OHe⁹⁺ at a bond length of 0.6, lowest π state: a two-sided bound from Temple's inequality, and the terms that raise the lower bound

An electron moves around two fixed nuclei on the z axis: A, of charge 8, at z = −0.3, and B, of charge 2, at z = 0.3. Its distances are a from A and b from B. E is the lowest level with angular momentum 1 about the z axis. In atomic units, without the constant Coulomb energy between A and B,
  H = −∇²/2 + V, with V = −8/a − 2/b.
The task is to bound E from both sides, without a basis set. Proved bounds are rounded outwards at each step, starting from unrounded values. The window and the final percentages come from the printed energies, and a number after “at most” is rounded up.

The configurations are |a − b| ≤ 0.6 ≤ a + b. Let c = (a² + b² − 0.36)/(2ab), the cosine of the angle between the directions to A and B. The lowest state is unique and has no nodes beyond those that its symmetry forces, so it is χ times a function of a and b, where χ = x + iy. As ∇²χ = 0, ∇²(χf) = χΔf, where Δf = ∇²f + 2∇χ·∇f/χ. Then
  |∇a|² = 1, |∇b|² = 1, ∇a·∇b = c, Δa = 4/a, Δb = 4/b.

Let E₁ be the next level among states of this form, or the start of their continuum if there is none. On these states (H − E)(H − E₁) ≥ 0, as no level lies between. For a trial state with mean ⟨H⟩ < E₁ and variance σ² = ⟨H²⟩ − ⟨H⟩², that gives
  ⟨H⟩ − σ²/(E₁ − ⟨H⟩) ≤ E ≤ ⟨H⟩ (Temple's inequality).
E₁ may be replaced by a proved lower bound that is still above ⟨H⟩, but not by a variational estimate, which is too high. So first bound E₁ from below.

Give the nuclei shares κ₁ and κ₂ of the kinetic energy, with κ₁ + κ₂ = 1. The two parts are hydrogen-like, with levels −32/(κ₁n²) and −2/(κ₂n²) for n ≥ 2. At the best split, these add up to −(8/n₁ + 2/n₂)²/2. By Weyl's inequality, n₁ = n₂ = 2 bounds the lowest level, and n₁ = 3, n₂ = 2 the second. This proves E₁ ≥ −121/18 ≥ −6.73.

That argument ignores how much the two nuclei's lowest orbitals overlap. The Birman–Schwinger principle uses it. Let T = (k² − ∇²)/2. The eigenvalues of T⁻¹(1/a) are 1/(kn) for n ≥ 2, and the largest belongs to the Sturmian χ exp(−ka). So in the inner product ⟨f|T|g⟩,
  kT⁻¹(8/a + 2/b) ≤ 10/3 + (8Π₁ + 2Π₂)/6,
where Π₁ and Π₂ project on the two nuclei's Sturmians. Their overlap is O = (1 + w + w²/3) exp(−w), with w = 0.6k, so the second largest eigenvalue of 8Π₁ + 2Π₂ is Λ = 5 − √(9 + 16O²). At most one level lies below −k²/2 if 10/3 + Λ/6 ≤ k. Iterate, working from unrounded values and rounding k up:
  k | O | Λ | 10/3 + Λ/6
  3.67 | 0.5328 | 1.3200 | 3.5533
  3.56 | 0.5501 | 1.2796 | 3.5466
  3.55 | 0.5517 | 1.2758 | 3.5460
The condition holds at k = 3.55, which proves E₁ ≥ −6.31.

The better of these is E₁ ≥ −6.31. Now take ψ = χP exp(−S). For any function g,
  H(χg exp(−S)) = χ(Wg + ∇S·∇g − Δg/2) exp(−S), with W = V + ΔS/2 − |∇S|²/2.
The variance is the mean square of Hψ/ψ − ⟨H⟩, the deviation of the local energy. Each round shows how much of it lies in a few regions, but chooses its term by scanning a fixed list of 14 terms for P and 3 for S. A constant in a denominator is tried at two values, and the better is used. Terms are ranked by the lower bound that they give. The best term, one of the next four, the one with the lowest ⟨H⟩ and a few drawn at random are shortlisted and optimized more thoroughly, and the best of them is kept. A large variational calculation, which is no part of the proof, is done first to set the regions and the constants, to measure gains and to judge when to stop.
The tables below are only computed. Those of the shortlists use unrounded values, and leave out near-ties with the best. For each state that is kept, P is optimized again after S is rounded, and ⟨H⟩ and σ² are enclosed by quadrature with rigorous error bounds.

Start with S = 3.94a + 0.46b and P = 1. The local energy is
  W = −0.12/a − 1.08/b − 7.8676 − 1.8124c,
so its mean and variance follow from those of its terms, which are shown rounded:
  term | mean | covariances with the terms so far
  1/a | 2.1068 | 1.419
  1/b | 1.40206 | 0.1875, 0.3007
  c | 0.59495 | −0.1971, −0.1350, 0.09736
Then ⟨H⟩ ≈ −10.71293 and σ² ≤ 0.126. Temple's correction is at most 0.126/4.40 ≤ 0.0287, which proves −10.7417 ≤ E ≤ −10.7129.

Round 1. Of four regions, which may overlap, those with the most variance are:
  region | probability | share of σ² | mean deviation there
  a < 0.25 | 6% | 13% | 0.01
  b < 0.3 | 1% | 42% | −1.9
  c < 0.1 | 8% | 30% | 0.18
With S = αa + βb, some shortlisted terms for P have these values of ∇S·∇g − Δg/2:
  g = (a − b)²: −4(a − b)/a + 4(a − b)/b + 2(c − 1) + 2α(1 − c)(a − b) + 2β(a − b)(c − 1)
  g = a(a − b)²: 4a²/b − 14a − 2b²/a + 10b + 4ac − 2bc + 3αa² − 4αab + αb² − 2βa² + 2βab − 2αa²c + 2αabc + 3βa²c − 4βabc + βb²c
  g = ab: −2a/b − 2b/a − c + αb + βa + αac + βbc
  g = (a − b)⁴: −8(a − b)³/a + 8(a − b)³/b + 12(a − b)²(c − 1) + 4α(1 − c)(a − b)³ + 4β(a − b)³(c − 1)
With all the parameters optimized again for each shortlisted term:
  term | its coefficient | ⟨H⟩ | σ² | lower bound
  (a − b)² in P | 0.24 | −10.718330 | 0.0207 | −10.72304
  a(a − b)² in P | 0.34 | −10.714049 | 0.0953 | −10.7357
  ab in P | −0.16 | −10.712686 | 0.102 | −10.7358
  (a − b)² in S | −0.23 | −10.718315 | 0.0215 | −10.72320
  (a − b)⁴ in P | 0.30 | −10.716142 | 0.0768 | −10.7336
Keep (a − b)² in P. Rounded, S = 3.78a + 0.61b and P = 1 + 0.25(a − b)².
Then ⟨H⟩ ≈ −10.718197 and σ² ≤ 0.0214. Temple's correction is at most 0.0214/4.40 ≤ 0.00487, which proves −10.72307 ≤ E ≤ −10.71819.

Round 2. Of four regions, which may overlap, those with the most variance are:
  region | probability | share of σ² | mean deviation there
  b < 0.3 | 1% | 9% | −0.02
  a > 1 | 7% | 30% | 0.27
  c < 0.1 | 8% | 11% | 0.05
With S = αa + βb, some shortlisted terms for P have these values of ∇S·∇g − Δg/2:
  g = 1/(a + b): 2/(a(a + b)²) + 2/(b(a + b)²) − α(1 + c)/(a + b)² − β(1 + c)/(a + b)² − 2(1 + c)/(a + b)³
  g = (a − b)⁶: −12(a − b)⁵/a + 12(a − b)⁵/b + 30(a − b)⁴(c − 1) + 6α(1 − c)(a − b)⁵ + 6β(a − b)⁵(c − 1)
  g = (a + b)²: −4(a + b)/a − 4(a + b)/b − 2(1 + c) + 2α(1 + c)(a + b) + 2β(1 + c)(a + b)
With all the parameters optimized again for each shortlisted term:
  term | its coefficient | ⟨H⟩ | σ² | lower bound
  1/(a + b) in P | −0.034 | −10.720167 | 0.00536 | −10.72138
  (a − b)⁶ in P | −0.095 | −10.718365 | 0.0201 | −10.72293
  ab in P | −0.099 | −10.720140 | 0.00657 | −10.72163
  (a + b)² in P | −0.025 | −10.720140 | 0.00657 | −10.72163
Keep 1/(a + b) in P. Rounded, S = 3.83a + 0.65b and P = 1 + 0.23(a − b)² − 0.034/(a + b).
Then ⟨H⟩ ≈ −10.720193 and σ² ≤ 0.00531. Temple's correction is at most 0.00531/4.41 ≤ 0.00121, which proves −10.72141 ≤ E ≤ −10.72019.

Round 3. Of four regions, which may overlap, those with the most variance are:
  region | probability | share of σ² | mean deviation there
  b < 0.3 | 1% | 31% | −0.10
  a > 1 | 7% | 17% | 0.09
  c < 0.1 | 8% | 24% | 0.02
With S = αa + βb, some shortlisted terms for P have these values of ∇S·∇g − Δg/2:
  g = b: −2/b + β + αc
  g = (a − b)³: −6(a − b)²/a + 6(a − b)²/b + 6(a − b)(c − 1) + 3α(1 − c)(a − b)² + 3β(a − b)²(c − 1)
With all the parameters optimized again for each shortlisted term:
  term | its coefficient | ⟨H⟩ | σ² | lower bound
  ab in P | −0.053 | −10.7203780 | 0.00374 | −10.721225
  b in P | 0.28 | −10.7200499 | 0.00447 | −10.721063
  a(a − b)² in P | 0.097 | −10.7201861 | 0.00344 | −10.720967
  (a − b)³ in P | 0.077 | −10.7202448 | 0.00220 | −10.720743
Keep (a − b)³ in P, although ab in P gives a lower ⟨H⟩. Rounded, S = 3.837a + 0.64b and P = 1 + 0.27(a − b)² − 0.034/(a + b) + 0.08(a − b)³.
Then ⟨H⟩ ≈ −10.7202481 and σ² ≤ 0.00220. Temple's correction is at most 0.00220/4.41 ≤ 4.99×10⁻⁴, which proves −10.720748 ≤ E ≤ −10.720248.

Round 4. Of four regions, which may overlap, those with the most variance are:
  region | probability | share of σ² | mean deviation there
  a < 0.25 | 6% | 12% | 0.006
  a > 1 | 7% | 43% | 0.10
  c < 0.1 | 8% | 16% | −0.010
With S = αa + βb, some shortlisted terms for P have these values of ∇S·∇g − Δg/2:
  g = 1/(2 + b)²: 4/(b(2 + b)³) − 2β/(2 + b)³ − 2αc/(2 + b)³ − 3/(2 + b)⁴
  g = b²: −5 + 2βb + 2αbc
  g = (a + b)³: −6(a + b)²/a − 6(a + b)²/b − 6(1 + c)(a + b) + 3α(1 + c)(a + b)² + 3β(1 + c)(a + b)²
With all the parameters optimized again for each shortlisted term:
  term | its coefficient | ⟨H⟩ | σ² | lower bound
  1/(2 + b)² in P | −0.25 | −10.7202693 | 0.00198 | −10.720717
  b² in P | −0.037 | −10.7203294 | 0.00139 | −10.720645
  (a + b)³ in P | −0.0025 | −10.7204429 | 7.57×10⁻⁴ | −10.720615
  ab in P | −0.054 | −10.7204539 | 5.51×10⁻⁴ | −10.720579
Keep ab in P. Rounded, S = 3.8a + 0.6b and P = 1 + 0.255(a − b)² − 0.022/(a + b) + 0.08(a − b)³ − 0.054ab.
Then ⟨H⟩ ≈ −10.7204548 and σ² ≤ 5.57×10⁻⁴. Temple's correction is at most 5.57×10⁻⁴/4.41 ≤ 1.27×10⁻⁴, which proves −10.720582 ≤ E ≤ −10.720454.

Round 5. Of four regions, which may overlap, those with the most variance are:
  region | probability | share of σ² | mean deviation there
  a < 0.25 | 6% | 22% | 0.014
  b < 0.3 | 1% | 24% | 0.02
  c < 0.1 | 8% | 22% | 0.011
With all the parameters optimized again for each shortlisted term:
  term | its coefficient | ⟨H⟩ | σ² | lower bound
  (a − b)⁴ in P | 0.052 | −10.7204580 | 2.36×10⁻⁴ | −10.720512
  (a − b)² in S | −0.23 | −10.7204576 | 2.84×10⁻⁴ | −10.720522
  b² in P | no gain (meaning under about 1% of what is left to gain)
  (a − b)⁶ in P | 0.079 | −10.7204571 | 3.13×10⁻⁴ | −10.720528
Keep (a − b)⁴ in P. Rounded, S = 3.803a + 0.597b and P = 1 + 0.245(a − b)² − 0.022/(a + b) + 0.1(a − b)³ − 0.054ab + 0.052(a − b)⁴.
Then ⟨H⟩ ≈ −10.72045887 and σ² ≤ 2.37×10⁻⁴. Temple's correction is at most 2.37×10⁻⁴/4.41 ≤ 5.38×10⁻⁵, which proves −10.7205127 ≤ E ≤ −10.7204588.
Only five rounds were planned, so stop here.

The window is 5.4×10⁻⁵ wide, at most 5.1×10⁻⁶ of the binding energy below the continuum for this symmetry at 0. The large variational calculation gives E ≈ −10.7204773 and E₁ ≤ −5.57 (computed). So 66% of the window lies below E, and a better bound on E₁ could cut Temple's correction by at most 15%.